Lower bounds from spin-reflection positivity for an eight-site piece of the square lattice in the attractive Hubbard model

The sites, with one orbital each, lie on a square grid:

 1   2   3
     4   5   6   7
             8

The eight nearest-neighbour bonds are 1–2–3, 4–5–6–7, 2–4, 3–5 and 6–8. The Hamiltonian is H = −Σ tᵢⱼhᵢⱼ + U Σ nᵢ↑nᵢ↓, where hᵢⱼ = Σσ (c†ᵢσ cⱼσ + h.c.) hops along a bond. The hopping tᵢⱼ is 0.5 on 1–2, and 1 on the other bonds, with U = −4.

E(N) is the lowest energy of this finite lattice model with N electrons. We certify E(6) and its even neighbours.

Bounds are rounded outwards (lower ones down, upper ones up), unless marked ≈. Differences and percentages come from the printed numbers, and errors marked < are rounded up.

Every multiplet of 6 electrons has a state with three of each spin. Its amplitudes form a 56×56 matrix W, indexed by the up and down occupations a and b. H acts as L(W) = TW + WT + D∘W, where T is the one-body operator for three spinless fermions, ∘ multiplies entries and D(a, b) = −4a·b. So D is minus a Gram matrix.

Replacing a Hermitian W by |W| can't raise that term and changes no other, so some lowest state has W₀ ⪰ 0 (Lieb). If W ≻ 0 and L(W) ⪰ eW, then E(6) tr(W₀W) = tr(W₀L(W)) ≥ e tr(W₀W). This matrix form of Barta's bound needs only 56×56 factorizations for 3,136 amplitudes. The one-electron levels are ±2.252, ±1.444, ±0.308 and 0 (twice). W = 1 has L(W) = 2T − 12, so the lowest three give e ≈ 2×(−4.004) − 12 = −20.008. The best determinant found gives −15.13357 and a converged Lanczos vector −15.71187. Errors below are measured from the latter, as shares of the correlation energy between the two, 0.57830.

The matrix exp(−βT) is a number-projected BCS state, and multiplying its entries by exp(−gD), a Gutzwiller factor, keeps it positive. With tr W² = 1 and δ = 10⁻⁷ added to the diagonal, the largest e and the Rayleigh quotient bracket E(6) (a dash is below −100):

β | g = 0 | g = 0.05 | g = 0.1 | g = 0.2 | g = 0.3
0.3 | [−16.9, −14.94] | [−17.2, −14.6] | [−17.6, −14.3] | [−18.3, −13.7] | [−18.8, −13.2]
0.5 | [−24.0, −15.31] | [−16.49, −15.30] | [−16.63, −15.13] | [−17.5, −14.5] | [−18.1, −13.8]
0.7 | [−49, −15.18] | [−22.0, −15.43] | [−16.21, −15.44] | [−16.9, −15.02] | [−17.7, −14.3]
1.5 | [–, −14.2] | [−40, −14.95] | [−22.1, −15.38] | [−16.8, −15.53] | [−17.1, −15.04]
3 | [–, −13.6] | [−49, −14.4] | [−29, −15.02] | [−21.1, −15.44] | [−18.9, −15.12]
10 | [–, −13.0] | [−61, −13.9] | [−38, −14.5] | [−29, −15.15] | [−27, −15.00]

The best lower bound here, at β = 0.7 and g = 0.1, errs by 86%, and the best upper bound, at β = 1.5 and g = 0.2, by 31%. Lanczos vectors grown from W = 1 needn't be positive, so δ is tuned for their lower bounds.

steps | least eigenvalue of W | δ | E(6) ≥ | error | E(6) ≤ | error
4 | 2×10⁻⁴ | 0.1 | −16.59 | 152% | −15.416 | 51%
8 | −0.004 | 0.03 | −16.50 | 136% | −15.661 | 8.8%
12 | −0.006 | 0.1 | −16.81 | 190% | −15.699 | 2.2%
16 | 6×10⁻⁴ | 0.003 | −15.88 | 29% | −15.7096 | 0.39%
24 | 0.001 | 3×10⁻⁴ | −15.776 | 11% | −15.71184 | 0.0052%
32 | 0.001 | 3×10⁻⁵ | −15.7142 | 0.40% | −15.71187 | <0.002%

After 65 Lanczos steps, W's eigenvalues begin 0.610, 0.566, 0.264, 0.210 and 0.177. With δ = 10⁻⁷ it proves −15.71188 ≤ E(6) ≤ −15.71187, in 0.03 s. Other sectors go the same way.

N | size of W | free electrons | E(N) ≥ | E(N) ≤ | E(N) − E(N − 2)
2 | 8 | −4.504 | −6.0840 | −6.0839 | –
4 | 28 | −7.392 | −11.4372 | −11.4370 | [−5.3533, −5.3530]
6 | 56 | −8.008 | −15.7119 | −15.7118 | [−4.2749, −4.2746]
8 | 70 | −8.008 | −19.7475 | −19.7474 | [−4.0357, −4.0355]
10 | 56 | −8.008 | −23.7119 | −23.7118 | [−3.9645, −3.9643]

So at N = 6 the next pair costs 0.2389 to 0.2394 more than the last, against 0.616 for free electrons.